BN¹¹⁺ at a bond length of 1: from a local energy fitted at a few configurations to a proof

An electron moves around two fixed nuclei on the z axis: A, of charge 7, at z = −0.5, and B, of charge 5, at z = 0.5. Its distances are a from A and b from B. E is the ground-state energy. In atomic units, without the constant Coulomb energy between A and B,
  H = −∇²/2 + V, with V = −7/a − 5/b.
A large variational calculation gives E ≈ −29.5286 (computed), and the continuum starts at 0. The task is to prove a lower bound without a basis set.

The configurations are |a − b| ≤ 1 ≤ a + b. Let c = (a² + b² − 1)/(2ab), the cosine of the angle between the directions to A and B. The lowest state is unique and has no nodes, so it is a function of a and b. With Δ = ∇²,
  |∇a|² = 1, |∇b|² = 1, ∇a·∇b = c, Δa = 2/a, Δb = 2/b.

The local energy of φ = exp(−S) is
  W = Hφ/φ = V + ΔS/2 − |∇S|²/2.
For any state ψ of this form, integration by parts gives ⟨ψ|H − W|ψ⟩ = ∫|∇ψ − ψ∇φ/φ|²/2 ≥ 0, so E ≥ inf W (Barta's inequality). Here S must be finite inside the region. It may have cusps, but no kink across a surface, which would add a delta function to W. It is easy to choose the coefficients that maximize the lowest W on a sample of configurations, but that proves nothing, since the optimum tends to push W down wherever it is not sampled. So minimize W numerically to find a counterexample, a simple configuration where W is lower, add it to the sample, and optimize again. The coefficients are rounded one at a time, optimizing the rest again. Rounding can lower W a little. The final bound is a round number just below inf W, and its gap to E comes from the printed numbers. Where W can diverge, the constraint is that its leading coefficient is not negative. Limits are for ε → 0⁺.

Take S = αa + βb + γ ln(1.5 − a + b) + δ(a − b)⁴ + η ln(a + b), for which
  ∂S/∂a = α + 4δ(a − b)³ − γ/(1.5 − a + b) + η/(a + b),
  ∂S/∂b = β − 4δ(a − b)³ + γ/(1.5 − a + b) + η/(a + b),
  ΔS = 2α/a + 8δ(a − b)³/a + 2β/b − 8δ(a − b)³/b + 24δ(a − b)² − 24δc(a − b)² − 2γ/(a(1.5 − a + b)) + 2γ/(b(1.5 − a + b)) − 2γ/(1.5 − a + b)² + 2γc/(1.5 − a + b)² + 2η/(a(a + b)) + 2η/(b(a + b)) − 2η/(a + b)² − 2ηc/(a + b)².
The last three terms of S were picked by scanning about 30 simple ones, with constants sized from the variational wave function. That scan already optimized S over all configurations, and proved E ≥ −29.73 with
  S = 9.28a − 1.829b + 4.8 ln(1.5 − a + b) + 0.05(a − b)⁴ − 0.16 ln(a + b).
Here the coefficients are found again from a sample, and the known optimum's gap to E sets how finely to round, and when to stop.

Begin with a sample of typical configurations, drawn at random from the variational wave function and moved to the nearest points of a coarse grid:
  a = 0.25, b = 1.15 (on the side of A): W ≈ −32.3 + 4α + 0.87β − 1.36γ − 5.92δ + 2.63η − (0.707α + 0.473β − 0.0974γ − 0.681δ + 0.843η)² − (0.525β + 0.219γ + 1.53δ + 0.375η)²
  a = 0.15, b = 0.85 (between A and B, on the side of A): W ≈ −52.54902 + 6.666667α + 1.176471β − 2.908767γ + 4.227451δ + 7.843137η − (0.7071068α − 0.7071068β − 0.6428243γ − 1.940301δ)²
  a = 0.03, b = 1.01 (on the side of A): W ≈ −238.2838 + 33.33333α + 0.990099β − 13.14787γ − 114.2337δ + 31.75835η − (0.7071068α + 0.245037β − 0.1863185γ − 1.739586δ + 0.9155229η)² − (0.6632924β + 0.2674566γ + 2.497142δ + 0.6377812η)²
  a = 0.35, b = 1.25 (on the side of A): W ≈ −24 + 2.85714α + 0.8β − 0.894841γ − 3.888δ + 1.58929η − (0.707107α + 0.553564β − 0.0639763γ − 0.447732δ + 0.787919η)² − (0.439963β + 0.183318γ + 1.28293δ + 0.274977η)²
  a = 0.35, b = 1.05 (on the side of A): W ≈ −24.7619 + 2.85714α + 0.952381β − 1.00916γ + 1.46667δ + 2.0547η − (0.707107α + 0.216461β − 0.223021γ − 0.673166δ + 0.659691η)² − (0.67316β + 0.305982γ + 0.923576δ + 0.480829η)²
  a = 0.2, b = 0.9 (on the side of A): W ≈ −40.5556 + 5α + 1.11111β − 2.06038γ + 2.99444δ + 5.07346η − (0.707107α − 0.294628β − 0.455334γ − 1.37438δ + 0.374981η)² − (0.642802β + 0.292183γ + 0.881924δ + 0.584365η)²
  a = 0.05, b = 1.05 (on the axis, on the side of A): W ≈ −144.762 + 20α + 0.952381β − 7.61905γ − 76.1905δ + 17.3947η − (0.707107α + 0.707107β + 1.28565η)²
  a = 0.075, b = 1.025 (on the side of A): W ≈ −98.21138 + 13.33333α + 0.9756098β − 5.149616γ − 35.51301δ + 11.87933η − (0.7071068α + 0.2586976β − 0.1830242γ − 1.537819δ + 0.878004η)² − (0.6580848β + 0.268606γ + 2.256902δ + 0.5982589η)²
The last two were added one at a time, because the fits to smaller samples gave huge coefficients.

Round 1. The best coefficients for the sample are about η = −0.21, δ = −2.5, γ = −147, β = 68.186 and α = −60.999, and the lowest W in it is then −27.592. That is above the computed E, so W must be lower somewhere else.
A counterexample is a = 1 + ε, b = ε (at B), where
  εW → β + 2γ − 4δ + η − 5.
With these coefficients that is −220, so W → −∞. Add it to the sample.

Round 2. The best coefficients for the sample are about η = −0.16, δ = 0.023, γ = 3.2, β = −1.0997 and α = 8.532, and the lowest W in it is then −29.604.
A counterexample is a = 0.99, b = 0.01 (between A and B, on the side of B), where
  W ≈ −507.07 + 1.0101α + 100β + 182.97γ − 349.62δ + 101.01η − (0.70711α − 0.70711β − 2.7196γ + 5.3242δ)².
With these coefficients that is −50.3. Add it to the sample.

Round 3. The best coefficients for the sample are about η = −0.155, δ = 0.026, γ = 3.4, β = −1.194 and α = 8.619, and the lowest W in it is then −29.613.
A counterexample is a = 0.95, b = 0.05 (between A and B, on the side of B), where
  W ≈ −107.37 + 1.0526α + 20β + 26.023γ − 35.811δ + 21.053η − (0.70711α − 0.70711β − 2.357γ + 4.1238δ)².
With these coefficients that is −38.83. Add it to the sample.

Round 4. The best coefficients for the sample are about η = −0.154, δ = 0.036, γ = 4.2, β = −1.55 and α = 8.978, and the lowest W in it is then −29.647.
A counterexample is a = 0.93, b = 0.07 (between A and B, on the side of B), where
  W ≈ −78.955 + 1.0753α + 14.286β + 15.759γ − 15.86δ + 15.361η − (0.70711α − 0.70711β − 2.2097γ + 3.5981δ)².
With these coefficients that is −31.11. Add it to the sample.

Round 5. The best coefficients for the sample are about η = −0.15, δ = 0.041, γ = 4.61, β = −1.735 and α = 9.16, and the lowest W in it is then −29.668.
A counterexample is a = 0.92, b = 0.08 (between A and B, on the side of B), where
  W ≈ −70.1087 + 1.08696α + 12.5β + 12.7011γ − 10.1238δ + 13.587η − (0.707107α − 0.707107β − 2.14275γ + 3.35284δ)².
With these coefficients that is −29.889. Add it to the sample.

Round 6. The best coefficients for the sample are about η = −0.15, δ = 0.043, γ = 4.8, β = −1.818 and α = 9.243, and the lowest W in it is then −29.676.
A counterexample is a = 0.1, b = 0.9 (between A and B, on the side of A), where
  W ≈ −75.5556 + 10α + 1.11111β − 4.24281γ − 2.84444δ + 11.1111η − (0.707107α − 0.707107β − 0.614875γ − 2.89631δ)².
With these coefficients that is −29.818. Add it to the sample.

Round 7. The best coefficients for the sample are about η = −0.1, δ = 0.041, γ = 4.65, β = −1.791 and α = 9.137, and the lowest W in it is then −29.689.
A counterexample is a = 0.2, b = 1 (on the side of A), where
  W ≈ −40 + 5α + β − 1.90926γ − 1.28δ + 4.23611η − (0.707107α + 0.0707107β − 0.276694γ − 1.30334δ + 0.648181η)² − (0.703562β + 0.305897γ + 1.4409δ + 0.586302η)².
With these coefficients that is −29.785. Add it to the sample.

Round 8. The best coefficients for the sample are about η = −0.18, δ = 0.05, γ = 4.8, β = −1.806 and α = 9.297, and the lowest W in it is then −29.713.
A counterexample is a = ε, b = 1 + ε (at A), where
  εW → α − 2γ/5 − 4δ + η − 7.
With these coefficients that is −0.0030, so W → −∞. Add it to the sample.

Round 9. The best coefficients for the sample are about η = −0.17, δ = 0.05, γ = 4.8, β = −1.814 and α = 9.29, and the lowest W in it is then −29.716.
A counterexample is a = 0.2, b = 1.2 (on the axis, on the side of A), where
  W = −α²/2 − αβ − 10αη/7 − β²/2 − 10βη/7 − 50η²/49 + 5α + 5β/6 − 5γ/3 − 50δ/3 + 925η/294 − 235/6.
With these coefficients that is −29.756. Add it to the sample.

Round 10. The best coefficients for the sample are about η = −0.16, δ = 0.055, γ = 4.9, β = −1.888 and α = 9.34, and the lowest W in it is then −29.716.
No configuration is much lower now. With S = 9.34a − 1.888b + 4.9 ln(1.5 − a + b) + 0.055(a − b)⁴ − 0.16 ln(a + b), the inequality W ≥ −29.74, with its denominators cleared, was verified rigorously for all configurations by Bernstein subdivision. That proves E ≥ −29.74, which leaves a gap of 0.21 to the computed E. This bound is worse than the −29.73 that the scan had already proved. Without rounding, the lowest W in the sample could reach −29.714 (computed). So no coefficients can give more than about that, and the rest of the gap needs more terms.